A conformal image of the disc, of degree 5

The region is the image of |z| < 1 under f = z + z²/4 + z³/6 + z⁴/16 + z⁵/20. Bound the lowest eigenvalue λ of the continuum −∇² with a hard wall.

Bounds are rounded outwards (lower ones down, upper ones up). Gaps and percentages come from the printed bounds.

Here f′ = 1 + z/2 + z²/2 + z³/4 + z⁴/4. As (1 − z)f′ = 1 − z/2 − z³/4 − z⁵/4 has a positive real part, f is close-to-convex and so one-to-one (Kaplan). Pulled back to the disc, with z = r exp(iθ), the problem is −∇²ψ = λ|f′|²ψ. The area is π(1 + 1/8 + 1/12 + 1/64 + 1/80) ≤ 1.23646π, so with j = 2.4048255…, Faber–Krahn gives λ ≥ j²/1.23646 ≥ 4.677. The trial state 1 − r² gives λ ≤ 1/(1/6 + 1/96 + 1/240 + 1/1920 + 1/3360) ≤ 5.493. The torsion function solves −∇²w₁ = |f′|² term by term:

source | term of w₁ | ∫source×w₁/π
1 | (1 − r²)/4 | 109/768
r²/4 | (1 − r⁴)/64 | 0.012051
r⁴/4 | (1 − r⁶)/144 | 0.006098
r⁶/16 | (1 − r⁸)/1024 | 0.000922
r⁸/16 | (1 − r¹⁰)/1600 | 0.000619
r × cos θ | (r − r³)/8 × cos θ | 9/640
r³/2 × cos θ | (r − r⁵)/48 × cos θ | 0.003590
r⁵/4 × cos θ | (r − r⁷)/192 × cos θ | 0.001092
r⁷/8 × cos θ | (r − r⁹)/640 × cos θ | 0.000368
r² × cos 2θ | (r² − r⁴)/12 × cos 2θ | 5/1152
r⁴/4 × cos 2θ | (r² − r⁶)/128 × cos 2θ | 0.000658
r⁶/4 × cos 2θ | (r² − r⁸)/240 × cos 2θ | 0.000442
r³/2 × cos 3θ | (r³ − r⁵)/32 × cos 3θ | 1/1920
r⁵/4 × cos 3θ | (r³ − r⁷)/160 × cos 3θ | 0.000175
r⁴/2 × cos 4θ | (r⁴ − r⁶)/40 × cos 4θ | 1/4800

The last column adds up to m₁ ≤ 0.18708. The disc with the same torsional rigidity πm₁ has a lower level (Kohler-Jobin), so λ ≥ j²/√(8m₁) ≥ 4.7272. Iterate −∇²wₙ₊₁ = |f′|²wₙ exactly, with mₙ = ∫|f′|²wₙ/π and m₀ = area/π. Then wₙ has the energy m₂ₙ₋₁/m₂ₙ, an upper bound, and the variance m₂ₙ₋₂/m₂ₙ − (m₂ₙ₋₁/m₂ₙ)². From below, Payne–Rayner's (∫ψ)² ≥ (4π/λ)∫ψ² gives λ²ⁿ⁺¹ ≥ 4/m₂ₙ, and Temple can use λ₂ ≥ 9.35, twice Faber–Krahn's bound (Krahn–Szegő).

n | m₂ₙ₋₁ | m₂ₙ | variance | Payne–Rayner | Temple | upper | Temple's gap/upper | time so far
1 | 0.1870739 | 0.03780267 | 8.22 | 4.7298 | 3.081 | 4.949 | 38% | 2 ms
2 | 0.007884130 | 0.001652987 | 0.12 | 4.7507 | 4.743 | 4.770 | 0.57% | 10 ms
3 | 0.0003469087 | 7.281930×10⁻⁵ | 0.00447 | 4.7546 | 4.76299 | 4.76397 | 0.021% | 40 ms

The best mixtures of the first two, three and four iterates put λ in [4.752, 4.765], [4.763675, 4.763728] and [4.763721, 4.763722]. Against the last upper bound, Faber–Krahn is 1.8% too low, and Kohler-Jobin 0.77%.